Extinction rate of a population with threshold infection, hopping and drift

Each site of an infinite chain is empty (0) or holds a particle (1). Strings of adjacent sites change as follows:
1 → 0 at rate 1
100 → 110, 001 → 011 and 101 → 111 at rate 0.25 each
10 → 01 and 01 → 10 at rate 2 each
01 → 10 at rate 0.25
Bound the gap α above the empty state: the supremum of the rates at which the mean particle number decays exponentially from every finite start.

Bounds are rounded outwards (lower ones down, upper ones up). Percentages come from the printed bounds.

Let [w] count the occurrences of a pattern w, with * for any site, and let a prime denote the expected rate of change. Empty sites can be eliminated, as in [10] = [1] − [11]. Then
[1]′ = −0.5[1] − 0.5[11] − 0.25[1*1] + 0.25[111]
[11]′ = 0.5[1] − 6.75[11] + 4.25[1*1]
[1*1]′ = 4.75[11] − 10.5[1*1] − 0.5[111] + 4.75[1**1] − 0.75[1*11] − 0.25[11*1] + 0.5[1111]
[111]′ = 0.5[11] + 0.25[1*1] − 8[111] + 2[1*11] + 2.25[11*1]

Lower bounds. These equations need not close. It is enough to find a combination F, at least a multiple of the particle number, with F′ ≤ −γF in every finite configuration; then α ≥ γ.
- F = [1] has F′ = −0.5[1] − 0.5[11] − 0.25[1*1] + 0.25[111]. On the configurations 1, 11, 101, 111, 1001, 1011, 1101, 1111, −F′/F is 0.50, 0.75, 0.63, 0.83, 0.50, 0.75, 0.75, 0.88. In general −F′ − 0.5F = 0.5[11] + 0.25[101] ≥ 0, so α ≥ 0.5.
- F = 12[1] − [11] = 11[1] + [01] has F′ = −6.5[1] + 0.75[11] − 7.25[1*1] + 3[111]. On the configurations 1, 11, 101, 111, 1001, 1011, 1101, 1111, −F′/F is 0.54, 0.53, 0.84, 0.65, 0.54, 0.74, 0.74, 0.72. In general −F′ − 0.53F = 0.03[1] + 0.11[010] + 7.25[101] + 4.14[111] ≥ 0, so α ≥ 0.53.
- F = 50[1] − 7[11] − 4[1*1] + 2[111] = 41[1] + 5[01] + 4[001] + 2[011] has F′ = −28.5[1] + 4.25[11] + 0.25[1*1] − 1.5[111] − 19[1**1] + 7[1*11] + 5.5[11*1] − 2[1111]. On the configurations 1, 11, 101, 111, 1001, 1011, 1101, 1111, −F′/F is 0.57, 0.57, 0.59, 0.58, 0.76, 0.67, 0.68, 0.64. In general −F′ − 0.56F = 0.335[1] + 2.155[101] + 2.205[111] + 0.165[0010] + 19[1001] + 11.835[1011] + 13.5[1101] + 8.5[1111] ≥ 0, so α ≥ 0.56.

Upper bounds. Ending the process once its particles span more than 3 sites only speeds the decay. The shapes 1, 11, 101, 111 then have the generator G = [[−1.5,0.5,0,0], [2,−6.75,4.25,0.5], [2,4.25,−11.25,0.25], [0,2,1,−7.75]]. The vector f = (32, 25, 17, 10) has −Gf = (35.5, 27.5, 18.5, 10.5) ≤ 1.11f, so α ≤ 1.11. Widths 2, 4, 6, 9, 12 with f optimized give 1.32, 0.954, 0.774, 0.663, 0.623 (the last in 4 s).

An F with F′ ≥ −γF likewise gives α ≤ γ. Linear programs over the patterns up to each length, verified in integers, give:
length | α ≥ | α ≤ | seconds
1 | 0.500 | 1.00 | 0.2
2 | 0.540 | 0.955 | 0.2
3 | 0.571 | 0.847 | 0.2
4 | 0.586 | 0.763 | 0.2
5 | 0.593 | 0.705 | 0.3
6 | 0.596 | 0.670 | 0.7
8 | 0.599 | 0.632 | 10

So 0.599 ≤ α ≤ 0.623, a width of 3.9% of the upper bound. Counts of single sites reach 80% of the upper bound.